Bounding an observable with 2-RDM conditions: 8 electrons in 6 orbitals of nitric acid with its O1–N bond stretched to 3.40 Å

Nitric acid (HNO₃, SMILES O[N+](=O)[O-], with its heavy atoms numbered from the left), with its O1–N bond stretched from 1.39 to 3.40 Å. It lies in the xy plane. Bond lengths in Å: N–O3 1.19; N–O4 1.17. We keep 8 electrons in 6 localized RHF/6-31G orbitals, and freeze the other 24. Filled in the mean field: 1 = σ(O1–N), 2 = πz(N–O4), 3 = p(O3), 4 = pz(O1). Empty: 5 = πz*(O3–N–O4), 6 = p(O1) + sp(N) + p(O3) + p(O4).

H = Σ h_pq E_pq + ½ Σ (pq|rs)(E_pq E_rs − δ_qr E_ps), where E_pq = a_p†a_q + b_p†b_q, and a and b annihilate up and down electrons. Our bounds are for this finite model, defined by these rounded integrals, with h_pq = h_qp, (pq|rs) = (qp|rs) = (rs|pq) and all others zero. All energies are in millihartree.
h11 = −3190, h22 = −2814, h33 = −2750, h44 = −2532, h55 = −2742, h66 = −2764, h13 = 107, h16 = −131, h24 = −1, h25 = 216, h36 = 67
(11|11) = 592, (11|22) = 357, (11|33) = 311, (11|44) = 287, (11|55) = 459, (11|66) = 407, (22|22) = 634, (22|33) = 271, (22|44) = 135, (22|55) = 495, (22|66) = 306, (33|33) = 657, (33|44) = 182, (33|55) = 415, (33|66) = 316, (44|44) = 788, (44|55) = 142, (44|66) = 420, (55|55) = 568, (55|66) = 340, (66|66) = 412
(12|12) = 17, (13|13) = 23, (14|14) = 8, (15|15) = 44, (16|16) = 164, (23|23) = 1, (25|25) = 140, (26|26) = 7, (34|34) = 3, (35|35) = 9, (36|36) = 86, (46|46) = 19, (56|56) = 13
(11|13) = −35, (11|16) = 157, (11|25) = −96, (11|36) = −25, (22|13) = −28, (22|16) = 92, (22|25) = 108, (22|36) = 8, (22|45) = −1, (33|13) = −50, (33|16) = 43, (33|25) = −72, (33|36) = 148, (44|13) = 75, (44|16) = −167, (44|25) = −9, (44|36) = −121, (44|45) = 2, (55|13) = −51, (55|16) = 143, (55|25) = −51, (55|36) = 50, (55|45) = −1, (66|13) = 11, (66|16) = −6, (66|25) = −24, (66|36) = −38
(12|15) = −27, (12|26) = 5, (12|56) = −12, (13|16) = −52, (13|25) = 16, (13|36) = −31, (14|34) = 5, (14|46) = −12, (15|26) = −10, (15|56) = 18, (16|25) = −48, (16|36) = 38, (16|45) = −1, (23|26) = −1, (23|35) = −2, (23|56) = −1, (25|36) = −16, (26|35) = −1, (26|56) = −3, (34|46) = −8, (35|56) = 2

We want two-sided bounds on A = s2, the probability that πz(N–O4) is singly occupied, in the lowest singlet. Which conditions matter for it? The variational 2-RDM (two-electron reduced density matrix) lower bound, or bootstrap, is a semidefinite program. Its unknowns are the one- and two-body moments (expectation values), and it minimizes ⟨H⟩ under conditions that the true state meets. The moments that it finds, the minimizer, need not be those of any state. They can be taken real, and averaged over spin rotations and the changes of orbitals' signs that leave H unchanged. We start with the sum rules ⟨N⟩ = 8, ⟨E_pq N⟩ = 8⟨E_pq⟩ and ⟨S²⟩ = 0, and with ⟨O†O⟩ ≥ 0 for every O that removes two electrons (the P condition), adds two (Q) or moves one (G). To bound A, we minimize ⟨A⟩ or ⟨−A⟩ instead, with the ceiling ⟨H⟩ ≤ −13985.02, which is just above the energy of the trial state. At each step we try further conditions, going on to larger ones, up to a limit, if none gains much. We shortlist them by their results, and from that list keep the cheapest that narrows the range at least half as much as the best. Tables also give the gain in the energy bound.

For orbital 1, say, α1 = a1†a1, β1 = b1†b1, α1′ = 1 − α1, n1 = E11, m1 = 2 − n1, S1 is its spin, and z1, s1 and d1 project on zero, single and double occupation. A configuration lists the number of electrons in each orbital. We compare with a trial state, here the lowest singlet eigenvector, at −13985.027. Its main configurations, with their weights rounded down, are 222101 59.9%, 122102 18.1%, 221102 15.2%, 202121 1.6%, 112112 1.5%, 212111 1.4%. Numbers are computed in floating point unless they are called proved. Proved bounds are rounded outwards. Unproved energies and gains can be off by 1 in their last digit, as we round them so that they add up. Working uses the printed numbers, an expectation value given without working uses the unrounded moments, and a 0 may be a small number rounded.

The trial state has ⟨A⟩ = 0.0360. Adding λA to H, made Hermitian, would change its energy by λ⟨A⟩ − ½χλ² to second order, with χ = 0.16 per hartree. So actual states with a small extra energy g can shift ⟨A⟩ by about √(2χg). P, Q and G bound the energy by −13989.963, which is g = 4.943 below the ceiling, and that suggests a range of ±0.0398. Diagonalizing H + λA for all λ shows that actual singlet states within that g shift it by −0.0285 and +0.0520 at most.

Step 1. The range is 0.0061 to 0.0866, a width of 0.0805. We always look at the end that is further from the trial state's value. Here that is the upper end, the minimizer of ⟨−A⟩. We show a few of the moments, rounded, in units of 10⁻⁴. We mostly pick ones that differ a lot from the trial state's, or that A or a test below depends on.
moment | meaning | trial state | minimizer
d5 | πz*(O3–N–O4) doubly occupied | 305 | 479
m2 | holes in πz(N–O4) | 954 | 1583
n5 | electrons in πz*(O3–N–O4) | 969 | 1480
s2 | πz(N–O4) singly occupied | 360 | 866
z2 | πz(N–O4) empty | 297 | 359
m2n5 | holes in πz(N–O4) times electrons in πz*(O3–N–O4) | 1548 | 2292
E52 | an electron from πz(N–O4) to πz*(O3–N–O4) | −1795 | −2312
Against the trial state, the minimizer changes the terms of H that move no electrons by +24.48. Among the others, it saves most on moving an electron from πz(N–O4) to πz*(O3–N–O4) (−10.00), then two electrons from σ(O1–N) and πz(N–O4) to πz*(O3–N–O4) and orbital 6 (−5.63), then a pair from πz(N–O4) to πz*(O3–N–O4) (−3.53).

In the first two steps we search separately for broken equations ⟨[H, E_pq]⟩ = 0, and may reserve a numbered test for one of them, even if other kinds of test promise more. To find the other numbered tests, we scan thousands of simple inequalities at the minimizer, and pick a few that it breaks, favouring short ones with a large estimated gain.

(1) An eigenstate's energy doesn't change to first order when πz(N–O4) is rotated into πz*(O3–N–O4), so ⟨[H, E52]⟩ = 0. We write out the commutator's largest terms, with the moments as plain numbers, and add the others last.
⟨[H, E52]⟩ = ⟨711 E52 − 170 E61 − 159 E52² + 165 m1 − 29 + 142 m3 − 62 E63 + …⟩ = 711(−0.2312) − 170(−0.3534) − 159(−0.357) + 165(0.2161) − 29 + 142(0.1631) − 62(−0.3075) + (−52.88) ≈ −51.54, which is impossible.

(2) X = α2′ + β2′ − α5 takes integer values, so X(X − 1) ≥ 0.
⟨½X(X − 1)⟩ = ⟨α5 + α2′β2′ − α2′α5 − β2′α5⟩ = 740 + 359 − 690 − 456 = −47, which is impossible. The trial state gives 7.7.

(3) The spin of πz*(O3–N–O4) can't pair fully with πz(N–O4) and pz(O1) at once. They have spin j ≤ 1, and its product with a spin ½ is at least −(j + 1)/2. So S5·(S2 + S4) ≥ −s5.
⟨s5 + S2·S5 + S4·S5⟩ = 522 + (−352) + (−293) = −123, which is impossible. The trial state gives 2.7.

Erdahl's T1 condition is ⟨O†O + OO†⟩ ≥ 0 for any sum O of products of three annihilators. The three-body terms cancel. T2 is like T1, but for products of a creator followed by two annihilators. Braces limit O to some orbitals. Three sets in braces give the orbitals for each of O's three factors. Doublet or quartet limits O to that spin. The Brillouin conditions are ⟨[H, E_pq]⟩ = 0, which holds in any eigenstate.
A condition's cost is its number of Lagrange multipliers: one for an equation or inequality, and r(r + 1)/2 for each spin block with r rows, which makes 2034 for P, Q and G.
To search for good orbitals for a type of condition, we estimate the gains of many choices for the end that we look at, solve with up to three of the most promising, and list the best for that end. Other candidates may just take the orbitals of a numbered test. In all we solve with 15 conditions, and list 9.
condition | cost | energy gain | least ⟨A⟩ | greatest ⟨A⟩ | width
(1) alone | 1 | 0.000 | 0.0172 | 0.0777 | 0.0605
(2) alone | 1 | 0.027 | 0.0061 | 0.0841 | 0.0780
(3) alone | 1 | 0.609 | 0.0068 | 0.0824 | 0.0756
Brillouin conditions | 15 | 0.000 | 0.0180 | 0.0775 | 0.0595
(2) for every choice of orbitals | 30 | 0.027 | 0.0061 | 0.0841 | 0.0780
T1 on {1,2,5} | 37 | 0.160 | 0.0065 | 0.0823 | 0.0758
doublet T2 on {2,5}†{5}{1,3,6} | 78 | 0.695 | 0.0073 | 0.0820 | 0.0747
T1 on {2,5}{2,5}{1,3,5,6} | 111 | 1.443 | 0.0096 | 0.0766 | 0.0670
quartet T1 | 210 | 0.000 | 0.0061 | 0.0866 | 0.0805
The Brillouin conditions close 0% of the energy gap, but 26% of the range. We keep (1) alone.

Step 2. We look at the upper end, the minimizer of ⟨−A⟩.
moment | meaning | trial state | minimizer
d5 | πz*(O3–N–O4) doubly occupied | 305 | 508
m2 | holes in πz(N–O4) | 954 | 1528
s2 | πz(N–O4) singly occupied | 360 | 777
S2·S4 | spin correlation of πz(N–O4) and pz(O1) | 87 | −91
E52 | an electron from πz(N–O4) to πz*(O3–N–O4) | −1795 | −1717

(4) W = 2 S4·S5 + S2·S5 vanishes unless πz*(O3–N–O4) has an unpaired electron. If only orbital 4 has one too, W ≥ −3/2, and if only 2 has, W ≥ −¾. If both have, W is ¾ in the quartet and −¾ ± ½√3 in the doublets. So, rounding down, W ≥ −(13/8) s5.
⟨(13/8) s5 + 2 S4·S5 + S2·S5⟩ = (13/8)(308) + 2(−216) + (−187) = −118.5, which is impossible. The trial state gives 58.

(5) This tests the amplitude for moving an electron from πz(N–O4) to πz*(O3–N–O4) with the T2 operators u = b5†a2a5 and v = b4†a4a5, writing (u,v) for ⟨u†v + vu†⟩.
(u,u) = ⟨α2α5β5′ + α2′α5′β5⟩ = ⟨α5 − α2′α5 + α2′β5 − α5β5⟩ = 663 − 612 + 487 − 508 = 30
(v,v) = ⟨α4β4′α5 + α4′β4α5′⟩ = ⟨β4 − α4β4 + α4α5 − β4α5⟩ = 5093 − 186 + 335 − 479 = 4763
(u,v) = ⟨−a4†b5†b4a2⟩ = 696
For O = 7u − v, (O,O) = 49(30) + 4763 − 14(696) = −3511, which is impossible. The trial state gives 1990.

T2′ extends T2 by letting each of its two squares add its own single annihilators, on any of the same orbitals, to O. We can ask that a few orbitals have a positive reduced density matrix, with only the electron numbers and spins that the other orbitals can complete. Its higher moments are new unknowns, shared with any other condition on those orbitals. A triangle inequality says that the probabilities of an occupation pattern on three spin orbitals and of its opposite have a nonnegative sum. The stability condition is ⟨[O†, [H, O]]⟩ ≥ 0 for every combination O of the E_pq, which keeps N and S and so can't lower the energy.
We solve with 17 conditions, and list 10.
condition | cost | energy gain | least ⟨A⟩ | greatest ⟨A⟩ | width
(4) alone | 1 | 0.248 | 0.0174 | 0.0758 | 0.0584
Brillouin conditions | 15 | 0.000 | 0.0180 | 0.0775 | 0.0595
T2 on {4,5}†{5}{2,4} | 46 | 0.741 | 0.0177 | 0.0750 | 0.0573
density matrix of {2,4,5} | 91 | 2.058 | 0.0208 | 0.0656 | 0.0448
quartet T2 on {2,4,5,6} | 300 | 1.058 | 0.0197 | 0.0730 | 0.0533
T2 on {2,5}†{2,5}{1,3,6} | 378 | 1.746 | 0.0211 | 0.0697 | 0.0486
T2 on {2,4,5} | 423 | 1.114 | 0.0193 | 0.0719 | 0.0526
all triangle inequalities | 440 | 0.027 | 0.0172 | 0.0744 | 0.0572
stability condition | 666 | 0.000 | 0.0172 | 0.0777 | 0.0605
T2′ on {2,5}†{2,5}{1,3,6} | 673 | 1.912 | 0.0213 | 0.0681 | 0.0468
The Brillouin conditions close 0% of the energy gap, and 2% of the range. We keep the density matrix of {2,4,5}.

Step 3. We look at the upper end, the minimizer of ⟨−A⟩.
moment | meaning | trial state | minimizer
m2 | holes in πz(N–O4) | 954 | 1356
s2 | πz(N–O4) singly occupied | 360 | 656
m2n5 | holes in πz(N–O4) times electrons in πz*(O3–N–O4) | 1548 | 2059
S4·S5 | spin correlation of pz(O1) and πz*(O3–N–O4) | −169 | −371
E52 | an electron from πz(N–O4) to πz*(O3–N–O4) | −1795 | −1760

(6) This tests the amplitude for moving a pair from σ(O1–N) to πz(N–O4) with the T1 operators u = a2b2a5, v = a1b1a5 and w = a3b3a5.
(u,u) = ⟨α2β2α5 + α2′β2′α5′⟩ = ⟨α5 + α2′β2′ − α2′α5 − β2′α5⟩ = 681 + 350 − 577 − 453 = 1
(v,v) = ⟨α1β1α5 + α1′β1′α5′⟩ = ⟨α5 + α1′β1′ − α1′α5 − β1′α5⟩ = 681 + 21 − 102 − 156 = 444
(w,w) = ⟨α3β3α5 + α3′β3′α5′⟩ = ⟨α5 + α3′β3′ − α3′α5 − β3′α5⟩ = 681 + 8 − 106 − 128 = 455
(u,v) = ⟨a2†b2†b1a1⟩ = 58
(u,w) = ⟨a3†b3†b2a2⟩ = 29
(v,w) = ⟨a3†b3†b1a1⟩ = 7
For O = 16u − 2v − w, (O,O) = 256(1) + 4(444) + 455 − 64(58) − 32(29) + 4(7) = −2125, which is impossible. The trial state gives 1291.

We solve with 11 conditions, and list 7.
condition | cost | energy gain | least ⟨A⟩ | greatest ⟨A⟩ | width
Brillouin conditions | 15 | 0.000 | 0.0213 | 0.0654 | 0.0441
T1 on {5}{1,2,3}{1,2,3} | 51 | 0.004 | 0.0209 | 0.0652 | 0.0443
quartet T2 on {1,2,5,6} | 300 | 0.248 | 0.0222 | 0.0644 | 0.0422
all triangle inequalities | 440 | 0.000 | 0.0208 | 0.0656 | 0.0448
density matrix of {1,2,3,5} | 507 | 1.374 | 0.0248 | 0.0555 | 0.0307
T1 on {1,3,6}{1,2,5,6}{2,3,5,6} | 796 | 0.873 | 0.0231 | 0.0611 | 0.0380
T2 on {1,2,3,5,6}†{2,5}{1,2,5} | 940 | 0.504 | 0.0226 | 0.0631 | 0.0405
We keep the density matrix of {1,2,3,5}.

Step 4. We look at the upper end, the minimizer of ⟨−A⟩.
moment | meaning | trial state | minimizer
n5 | electrons in πz*(O3–N–O4) | 969 | 1236
s2 | πz(N–O4) singly occupied | 360 | 555
S4·S5 | spin correlation of pz(O1) and πz*(O3–N–O4) | −169 | −318
E52 | an electron from πz(N–O4) to πz*(O3–N–O4) | −1795 | −1775
E61E52 | electrons from σ(O1–N) to orbital 6 and from πz(N–O4) to πz*(O3–N–O4) | 1066 | 1327

We solve with 13 conditions, and list 9.
condition | cost | energy gain | least ⟨A⟩ | greatest ⟨A⟩ | width
Brillouin conditions | 15 | 0.002 | 0.0252 | 0.0554 | 0.0302
density matrices of {1,2,4}, {1,2,6} and {2,5,6} | 273 | 0.446 | 0.0266 | 0.0529 | 0.0263
T2′ on {2,5,6} | 606 | 0.015 | 0.0252 | 0.0555 | 0.0303
stability condition | 666 | 0.000 | 0.0248 | 0.0555 | 0.0307
T1 on {1,3,6}{1,2,3,5}{2,3,5,6} | 796 | 0.518 | 0.0262 | 0.0516 | 0.0254
density matrices of {1,2,5,6} and {2,4,5,6} | 1014 | 1.014 | 0.0290 | 0.0462 | 0.0172
T2 on {1,3,5,6}†{2,5}{1,2,3,5} | 1386 | 0.179 | 0.0251 | 0.0545 | 0.0294
quartet T2 on {2,3,4,5}†{1,3,4,5,6}{2,3,4,5,6} | 1830 | 0.409 | 0.0255 | 0.0515 | 0.0260
all of T1 | 2695 | 0.605 | 0.0266 | 0.0511 | 0.0245
We keep the density matrices of {1,2,5,6} and {2,4,5,6}.

For comparison, we add whole conditions to P, Q and G in place of ours.
condition | cost | energy gap | width | width with the Brillouin conditions too
all of T1 | 2695 | 1.939 | 0.0520 | 0.0376
all of T2′ | 30201 | 0.061 | 0.0094 | 0.0064

For the conditions that we kept, the Lagrange multipliers write A and −A as constants plus terms with nonnegative expectation values (sum-of-squares certificates, too long to print). Rounding them and the trial state, checking in exact arithmetic and rounding the result outwards proves 0.0289 ≤ ⟨A⟩ ≤ 0.0463.